The spin of four strongly repelling electrons on a seven-site cluster with 14 bonds

The seven sites have one orbital each, and the 14 bonds are 1–2–3–4–5–6, 1–3, 1–4, 1–5, 1–6, 2–4, 2–5, 2–6, 2–7 and 3–5. The Hamiltonian is H = −t Σ hᵢⱼ + U Σ nᵢ↑nᵢ↓, where hᵢⱼ = Σσ (c†ᵢσ cⱼσ + h.c.) hops along a bond. Here t = −1, so energies are in units of |t|.

This finite Hubbard model holds four electrons, and E(S) is its lowest energy with total spin S. Which spin does the ground state have at large U, and from which U on can that be proved?

Each U that suffices for the proof is rounded up, and any U up to which a trial state wins is rounded down. Ratios come from the printed numbers.

The one-electron levels are −1.911906, −1.399742, −1 (twice), 0.327549, 0.509951 and 4.474148. The fully polarized state fills the lowest four, for an energy of −5.3116 at any U. Let T be the hopping, P project on states with no doubly occupied site, and Q = 1 − P. At U = ∞ only PTP is left.

S | multiplets in P | in Q | lowest of T | lowest of PTP
0 | 70 | 126 | −6.6233 | −4.7538
1 | 105 | 105 | −6.2236 | −4.9886
2 | 35 | 0 | −5.3116 | −5.3116

The quintet wins at U = ∞, and since that state feels no repulsion, its energy E* ≈ −5.3116 is an upper bound at every U. For another spin, let γ be the height of PTP above E*, and κ the depth of T below E*, so that Q(H − E*)Q ≥ U − κ. With B = QTP, the Schur complement shows that this spin lies above E* once U > κ + ‖B(PTP − E*)⁻¹B†‖, and more crudely once U > κ + ‖B‖²/γ. For S = 1 the crude value is about 0.9120 + 20.88/0.3230. Keeping all of QHQ gives the exact U at which the spin passes E*. Each value is rounded up and verified (0.09 s in all), and covers every larger U.

S | κ | γ | ‖B‖² | U that suffices: crude | with the resolvent | with all of QHQ
0 | 1.3117 | 0.5578 | 23.76 | 44.0 | 8.23 | 3.79
1 | 0.9120 | 0.3230 | 20.88 | 65.6 | 8.18 | 4.44

So the ground state is a quintet for every U ≥ 4.44. The crude test asks for 15 times that, and the resolvent for 1.85 times. A trial state with S = 1 beats E* at U = 4.43 and below. Uncertified values of E(S) − E*, for the spins that depend on U, are:

U | S = 0 | S = 1
0.5 | −0.980 | −0.719
1 | −0.711 | −0.551
2 | −0.310 | −0.280
5 | 0.101 | 0.032
10 | 0.298 | 0.173

Other electron numbers N < 7 go the same way. Near ties at U = ∞ are left undecided.

N | E* | other S | κ | γ | ‖B‖² | U with the resolvent | with all of QHQ
2 | −3.312 (S = 0 or 1, within 0.01) | – | – | – | – | – | –
3 | −4.4307 (S = 1/2) | 3/2 | −0.1191 | 0.1191 | 0.00 | 0 | 0
5 | −4.9841 (S = 5/2) | 1/2 | 2.6392 | 0.2663 | 24.61 | 22.2 | 17
5 | the same | 3/2 | 2.2395 | 0.0445 | 20.90 | 124 | 119
6 | −4.474 (S = 2 or 3, within 0.01) | – | – | – | – | – | –